Casimir bounds for a Heisenberg magnet in a field on the complete bipartite graph of 2 + 3 sites

Site i has spin sᵢ and spin vector Sᵢ (ħ = 1). Enclose the lowest eigenvalue E₀ of
  H = 2S₁·S₃ + 4S₁·S₄ + S₁·S₅ + S₂·S₃ + 4S₂·S₄ + 2S₂·S₅ − 8Σᵢ Sᵢᶻ, with all spins 2

Bounds are rounded outwards (lower ones down, upper ones up). Percentages come from the rounded numbers as printed.

Giving each term its own lowest eigenvalue, E₀ ≥ −164. Larger blocks can do better, and the addition of angular momenta solves some of them.

Two groups of sites whose spins add up to p and q have, at total spin S, a scalar product of at least [S(S+1) − p(p+1) − q(q+1)]/2. When a block's field μ equals one of its allowed values of S, S(S+1)/2 − μS is least there. Allowing single bonds to take shares of the field, write H as the sum of the left sides in
  5(−S₃ᶻ) ≥ −10
  3(−S₅ᶻ) ≥ −6
  2[S₁·S₃ − (S₁ + S₃)ᶻ] ≥ 2[(2 − 2·6)/2 − 1] = −12
  4[S₁·S₄ − (S₁ + S₄)ᶻ] ≥ 4[(2 − 2·6)/2 − 1] = −24
  S₁·S₅ − 2(S₁ + S₅)ᶻ ≥ (6 − 2·6)/2 − 4 = −7
  S₂·S₃ − (S₂ + S₃)ᶻ ≥ (2 − 2·6)/2 − 1 = −6
  4[S₂·S₄ − (S₂ + S₄)ᶻ] ≥ −24
  S₂·S₅ − (S₂ + S₅)ᶻ ≥ −6
  S₂·S₅ − 2(S₂ + S₅)ᶻ ≥ −7
The shared terms add up: −5 − 2 − 1 = −8 for S₃ᶻ; −3 − 1·2 − 1 − 1·2 = −8 for S₅ᶻ; −2 − 4 − 1·2 = −8 for S₁ᶻ; −4 − 4 = −8 for S₄ᶻ; −1 − 4 − 1 − 1·2 = −8 for S₂ᶻ; 1 + 1 = 2 for S₂·S₅. So E₀ ≥ −102.

If the spins of two groups of sites add up to p ≥ q, the scalar product of their spin vectors is at least −q(p + 1). Allowing stars (a site with some of its neighbours), write H as the sum of the left sides in
  (3/5)[S₁·S₃ − 2(S₁ + S₃)ᶻ] ≥ (3/5)[(6 − 2·6)/2 − 4] = −21/5
  (7/5)[S₁·S₄ − 2(S₁ + S₄)ᶻ] ≥ (7/5)[(6 − 2·6)/2 − 4] = −49/5
  (7/5)[S₂·S₄ − 2(S₂ + S₄)ᶻ] ≥ −49/5
  (3/5)[S₂·S₅ − 2(S₂ + S₅)ᶻ] ≥ −21/5
  (2/5)[S₁·(S₃ + S₄) − 3(S₁ + S₃ + S₄)ᶻ] ≥ (2/5)[(12 − 6 − 20)/2 − 9] = −32/5
  (14/15)[S₁·(S₃ + S₅) − 3(S₁ + S₃ + S₅)ᶻ] ≥ (14/15)[(12 − 6 − 20)/2 − 9] = −224/15
  (1/15)S₁·(S₃ + S₄ + S₅) ≥ −(1/15)·2·7 = −14/15
  (14/15)[S₂·(S₃ + S₅) − 3(S₂ + S₃ + S₅)ᶻ] ≥ −224/15
  (2/5)[S₂·(S₄ + S₅) − 3(S₂ + S₄ + S₅)ᶻ] ≥ −32/5
  (1/15)S₂·(S₃ + S₄ + S₅) ≥ −14/15
  (32/15)S₄·(S₁ + S₂) ≥ −(32/15)·2·5 = −64/3
Here 3/5 + 2/5 + 14/15 + 1/15 = 2 for S₁·S₃; −(3/5)·2 − (7/5)·2 − (2/5)·3 − (14/15)·3 = −8 for S₁ᶻ; −(3/5)·2 − (2/5)·3 − (14/15)·3 − (14/15)·3 = −8 for S₃ᶻ; 7/5 + 2/5 + 1/15 + 32/15 = 4 for S₁·S₄, S₂·S₄; −(7/5)·2 − (7/5)·2 − (2/5)·3 − (2/5)·3 = −8 for S₄ᶻ; −(7/5)·2 − (3/5)·2 − (14/15)·3 − (2/5)·3 = −8 for S₂ᶻ; 3/5 + 14/15 + 2/5 + 1/15 = 2 for S₂·S₅; −(3/5)·2 − (14/15)·3 − (14/15)·3 − (2/5)·3 = −8 for S₅ᶻ; 14/15 + 1/15 = 1 for S₁·S₅, S₂·S₃. So E₀ ≥ −1408/15 ≥ −93.8667.

Allowing bipartite blocks (two groups with every bond between them), write H as the sum of the left sides in
  (1/2)[S₁·S₃ − 3(S₁ + S₃)ᶻ] ≥ (1/2)[(12 − 2·6)/2 − 9] = −9/2
  (1/2)[S₂·S₅ − 3(S₂ + S₅)ᶻ] ≥ −9/2
  (1/2)[S₁·(S₃ + S₄) − 3(S₁ + S₃ + S₄)ᶻ] ≥ (1/2)[(12 − 6 − 20)/2 − 9] = −8
  (1/2)[S₂·(S₄ + S₅) − 3(S₂ + S₄ + S₅)ᶻ] ≥ −8
  (5/2)S₄·(S₁ + S₂) ≥ −(5/2)·2·5 = −25
  (S₁ + S₂)·(S₃ + S₄ + S₅) − 5(S₁ + S₂ + S₃ + S₄ + S₅)ᶻ ≥ (30 − 20 − 42)/2 − 25 = −41
Here 1/2 + 1/2 + 1 = 2 for S₁·S₃, S₂·S₅; −(1/2)·3 − (1/2)·3 − 1·5 = −8 for S₁ᶻ, S₃ᶻ, S₂ᶻ, S₅ᶻ, S₄ᶻ; 1/2 + 5/2 + 1 = 4 for S₁·S₄, S₂·S₄. So E₀ ≥ −91.

For an upper bound, take the state with
  S₃ + S₄ + S₅ (spin 6) and S₁ + S₂ (spin 4) coupled to spin 3 up, with scalar product −25 and ⟨S₁ᶻ⟩ = ⟨S₂ᶻ⟩ = −5/8, ⟨S₃ᶻ⟩ = ⟨S₄ᶻ⟩ = ⟨S₅ᶻ⟩ = 17/12
In a group of sites at its largest spin p, Sᵢ acts as sᵢ/p times the group's spin, and an inner bond gives sᵢsⱼ. The moments follow from a rule: if spins p and q are coupled to total spin S with Sᶻ = S, the first has the mean z component [S(S+1) + p(p+1) − q(q+1)]/(2S + 2). This gives ⟨H⟩ = 2·(−25/6) + 4·(−25/6) − 25/6 − 25/6 + 4·(−25/6) + 2·(−25/6) − 8·3 = −247/3 ≤ −82.3333.

Hence −91 ≤ E₀ ≤ −82.3333, a gap of 11% of the trial energy's depth below the spectrum's mean (at 0). Numerically (uncertified) E₀ ≈ −84.3658, so the lower bound has 77% of the slack.